Conserved strings in a cluster–Ising model on a square

Each site has a spin ½ with Pauli matrices X, Y, Z, and a string is a product of these. Find the lowest eigenvalue E₀, and the next, of
  (a) H = −X₁Z₂Z₄ − 3Z₁X₂Z₃ − Z₂X₃Z₄ − 3Z₁Z₃X₄ − 3X₁X₂ − X₁X₄ − X₂X₃ − 3X₃X₄
  (b) H = −2X₁Z₂Z₄ − 2Z₁X₂Z₃ − 2Z₂X₃Z₄ − 2Z₁Z₃X₄ + X₁X₂ + X₁X₄ + X₂X₃ + X₃X₄
  (c) H = −2X₁Z₂Z₄ − 2Z₁X₂Z₃ − 4Z₂X₃Z₄ − 4Z₁Z₃X₄ − X₁X₂ − X₁X₄ − X₂X₃ − X₃X₄
  (d) H = −4X₁Z₂Z₄ − 4Z₁X₂Z₃ − 2Z₂X₃Z₄ − 2Z₁Z₃X₄ + 4X₁X₂ + 3X₁X₄ + 3X₂X₃ + 4X₃X₄

Lower bounds are rounded down. Percentages come from the rounded numbers as printed.

(a) A sum Σ aP of mutually anticommuting strings squares to Σ a², so it is at least −√(Σ a²). Splitting the terms into such groups,
  −3X₁X₂ − 3Z₁X₂Z₃ ≥ −√(9 + 9) = −3√2
  −X₂X₃ − X₁Z₂Z₄ ≥ −√(1 + 1) = −√2
  −X₁X₄ − Z₂X₃Z₄ ≥ −√(1 + 1) = −√2
  −3X₃X₄ − 3Z₁Z₃X₄ ≥ −√(9 + 9) = −3√2
and E₀ ≥ −8√2 ≥ −11.3138.

The independent strings q₁ = X₁X₃, q₂ = X₂X₄ and q₃ = Y₁Y₂Z₃Z₄ commute with each other and with every term, so each can be set to ±1. Since Z₁X₂Z₃ = q₃·X₁Z₂Z₄, Z₂X₃Z₄ = q₁·X₁Z₂Z₄, Z₁Z₃X₄ = q₂q₃·X₁Z₂Z₄, X₁X₄ = q₂·X₁X₂, X₂X₃ = q₁·X₁X₂, X₃X₄ = q₁q₂·X₁X₂,
  H = (−1 − 3q₃ − q₁ − 3q₂q₃)X₁Z₂Z₄ + (−3 − q₂ − q₁ − 3q₁q₂)X₁X₂.
Here X₁Z₂Z₄ and X₁X₂ anticommute. In a sector their sum is traceless, and gives a square root with either sign.

Each row is a sector. Its lowest level is the constant, if any, minus the length of each vector of coefficients.
q₁ q₂ q₃ | coefficients of X₁Z₂Z₄, X₁X₂ | lowest level
+ + + | (−8, −8) | −8√2 ≈ −11.314
+ + − | (4, −8) | −4√5 ≈ −8.944
+ − + | (−2, 0) | −2
+ − − | (−2, 0) | −2
− + + | (−6, 0) | −6
− + − | (6, 0) | −6
− − + | (0, −4) | −4
− − − | (0, −4) | −4

Each choice of the q's and of the roots' signs holds one state. So E₀ = −8√2 ≈ −11.3137, with one state. The next level is −4√5, and the gap is 8√2 − 4√5 ≈ 2.3694. The first bound was already exact.

(b) Grouping the terms,
  X₁X₂ − 2Z₁X₂Z₃ ≥ −√(1 + 4) = −√5
  X₂X₃ − 2Z₁Z₃X₄ ≥ −√(1 + 4) = −√5
  X₁X₄ − 2X₁Z₂Z₄ ≥ −√(1 + 4) = −√5
  X₃X₄ − 2Z₂X₃Z₄ ≥ −√(1 + 4) = −√5
and E₀ ≥ −4√5 ≥ −8.9443.

As before,
  H = (−2 − 2q₃ − 2q₁ − 2q₂q₃)X₁Z₂Z₄ + (1 + q₂ + q₁ + q₁q₂)X₁X₂.

q₁ q₂ q₃ | coefficients of X₁Z₂Z₄, X₁X₂ | lowest level
+ + + | (−8, 4) | −4√5 ≈ −8.944
+ + − | (0, 4) | −4
+ − + | (−4, 0) | −4
+ − − | (−4, 0) | −4
− + + | (−4, 0) | −4
− + − | (4, 0) | −4
− − + | (0, 0) | 0
− − − | (0, 0) | 0

Each choice of the q's and of the roots' signs holds one state. So E₀ = −4√5 ≈ −8.9443, with one state. The next level is −4, and the gap is −4 + 4√5 ≈ 4.9443. The first bound was already exact.

(c) Grouping the terms,
  −X₁X₂ − 2Z₁X₂Z₃ ≥ −√(1 + 4) = −√5
  −X₂X₃ − 4Z₁Z₃X₄ ≥ −√(1 + 16) = −√17
  −X₁X₄ − 2X₁Z₂Z₄ ≥ −√(1 + 4) = −√5
  −X₃X₄ − 4Z₂X₃Z₄ ≥ −√(1 + 16) = −√17
and E₀ ≥ −2√5 − 2√17 ≥ −12.7184.

As before,
  H = (−2 − 2q₃ − 4q₁ − 4q₂q₃)X₁Z₂Z₄ + (−1 − q₂ − q₁ − q₁q₂)X₁X₂.

q₁ q₂ q₃ | coefficients of X₁Z₂Z₄, X₁X₂ | lowest level
+ + + | (−12, −4) | −4√10 ≈ −12.649
+ + − | (0, −4) | −4
+ − + | (−4, 0) | −4
+ − − | (−8, 0) | −8
− + + | (−4, 0) | −4
− + − | (8, 0) | −8
− − + | (4, 0) | −4
− − − | (0, 0) | 0

Each choice of the q's and of the roots' signs holds one state. So E₀ = −4√10 ≈ −12.6491, with one state. The next level is −8, and the gap is −8 + 4√10 ≈ 4.6491. The first bound was 0.55% too low.

(d) Grouping the terms,
  4X₁X₂ − 4Z₁X₂Z₃ ≥ −√(16 + 16) = −4√2
  3X₂X₃ − 2Z₁Z₃X₄ ≥ −√(9 + 4) = −√13
  3X₁X₄ − 2Z₂X₃Z₄ ≥ −√(9 + 4) = −√13
  4X₃X₄ − 4X₁Z₂Z₄ ≥ −√(16 + 16) = −4√2
and E₀ ≥ −8√2 − 2√13 ≥ −18.5249.

As before,
  H = (−4 − 4q₃ − 2q₁ − 2q₂q₃)X₁Z₂Z₄ + (4 + 3q₂ + 3q₁ + 4q₁q₂)X₁X₂.

q₁ q₂ q₃ | coefficients of X₁Z₂Z₄, X₁X₂ | lowest level
+ + + | (−12, 14) | −2√85 ≈ −18.439
+ + − | (0, 14) | −14
+ − + | (−8, 0) | −8
+ − − | (−4, 0) | −4
− + + | (−8, 0) | −8
− + − | (4, 0) | −4
− − + | (−4, 2) | −2√5 ≈ −4.472
− − − | (0, 2) | −2

Each choice of the q's and of the roots' signs holds one state. So E₀ = −2√85 ≈ −18.4391, with one state. The next level is −14, and the gap is −14 + 2√85 ≈ 4.4391. The first bound was 0.47% too low.